A random-field ferromagnet on the square lattice, repeating every 24 sites

The infinite square lattice consists of the integer points (x, y), with metric R² = x² + y². Spins σ = ±1 have H = −Σ J σσ′ − Σ η σ, with bonds on the pairs at R² = 1. The couplings have periods (6,0) and (0,4). Counting x from 0 along each row, the rows y = 0 to 3 of a cell are abcdef, ghijkl, mnopqr, stuvwx. Two letters name a bond, which may cross into the next cell. Unless listed, J = 1 and η = 0.

Sample 1: η = −1 on c; η = 1 on s, w; η = −2 on i; η = 2 on j, m; η = −3 on n; η = −4 on h, o, q, x; η = 4 on p.
Sample 2: η = −1 on e, q, r, s; η = 1 on d, f, j, w; η = −2 on a, h, t, x; η = −3 on c; η = 3 on k, n; η = −4 on o; η = 4 on m, p, v.
Sample 3: η = −1 on c; η = 1 on d, h, j; η = −2 on v; η = 2 on e, r, s; η = −3 on g; η = 3 on o; η = −4 on i, q, u, w; η = 4 on n, t.
Sample 4: η = 1 on j, p, s; η = −2 on k; η = 2 on h; η = 3 on d, f, m, o; η = −4 on c, v.

Bound each sample's ground-state energy per cell, E₀, over all configurations of the infinite lattice.

Per cell, E = −S + 2W, where S is the sum of the strengths |J| and |η|, and W is that sum over the broken (positive) terms. A path of bonds between opposite fields, written [a…b], must break a bond or an end's field. If such paths are weighted so that those through each term add to at most its strength, their total weight is at most W. Those tried here repeat no letter and have at most 6 terms.

Sample 1 has S = 80. Its shortest candidates have 3 terms ([ij], [mn], [op], [pq], [qw], [sx], [wx]), and the best weights give W ≥ 6. Breaking ij, mn, op, pq, sx, w in every cell (a single letter is a field) would pay for these, but gives [cdj] no break. Allowing up to 4, 5 terms (25, 79 candidates) gives 9, 10.
The certificate puts weight 1 on [ij], [mn], [op], [pq], [sx], [wx], [cdj], [mrq], [pvwq], [pjkq]. So E₀ ≥ −80 + 2·10 = −60.
Setting σ = +1 only on j, p breaks dj, ij, jk, op, pq, pv, m, s, w, so W = 10 and E₀ = −60. The shortest paths proved 60% of W.

Sample 2 has S = 89. Its shortest candidates have 3 terms ([af], [cd], [de], [ef], [ek], [ew], [fx], [hn], [kq], [mr], [ms], [no], [nt], [op], [pq], [qw], [wx]), and the best weights give W ≥ 11. Breaking cd, hn, mr, ms, no, nt, op, wx, e, f, q in every cell would pay for these, but gives [agm] no break. Allowing up to 4, 5 terms (59, 212 candidates) gives 15, 17.
The certificate puts weight 1 on [af], [ek], [hn], [kq], [ms], [mr], [nt], [no], [op], [agm], [cdv], [jio], [ouv], [defx], [hglk], [pqrx], [tsxw]. So E₀ ≥ −89 + 2·17 = −55.
Setting σ = +1 only on d, e, j, k, m, n, p, q, v, w breaks cd, ef, gm, hn, ij, kl, mr, ms, no, nt, op, qr, uv, wx, e, f, q, so W = 17 and E₀ = −55. The shortest paths proved 65% of W. A ground state can break terms with spare strength only at zero density, and here these are ab, as, bc, bh, bt, ci, cu, dj, ew, fl, hi, jk, jp, lr, mn, pv, qw, tu, vw, c, m, p, v.

Sample 3 has S = 90. Its shortest candidates have 3 terms ([cd], [dv], [ew], [gh], [hi], [ij], [io], [ou], [qr], [tu]), and the best weights give W ≥ 8. Breaking ew, ij, io, ou, qr, tu, d, h in every cell would pay for these, but gives [cdj] no break. Allowing up to 4, 5, 6 terms (51, 152, 419 candidates) gives 15, 16, 17.
The certificate puts weight 1 on [dv], [gh], [io], [ou], [tu], [cbt], [ekq], [gas], [ihn], [jpq], [opv], [rxw], [edcu], [gmst], [nmrq], [ijklr], [sxfew]. So E₀ ≥ −90 + 2·17 = −56.
Setting σ = +1 only on m, n, o, r, s, t breaks as, bt, gm, hn, io, lr, op, ou, qr, rx, sx, tu, d, e, h, j, so W = 17 and E₀ = −56. The shortest paths proved 47% of W. Strength is spare on ab, af, bh, ci, dj, fl, gl, no, nt, qw, uv, vw, i, n, q, t, u, w.

Sample 4 has S = 75. Its shortest candidates have 3 terms ([cd], [dv], [jk], [pv]), and the best weights give W ≥ 4. Breaking cd, dv, jk, pv in every cell would pay for these, but gives [cio] no break. Allowing up to 4, 5 terms (20, 54 candidates) gives 8, 10.
The certificate puts weight 1 on [cd], [dv], [jk], [pv], [cih], [cbh], [flk], [ouv], [cuts], [fxwv]. So E₀ ≥ −75 + 2·10 = −55.
Setting σ = +1 on the whole cell breaks c, k, v, so W = 10 and E₀ = −55. The shortest paths proved 40% of W.

All this took 0.4 s, with the cell's paths already listed.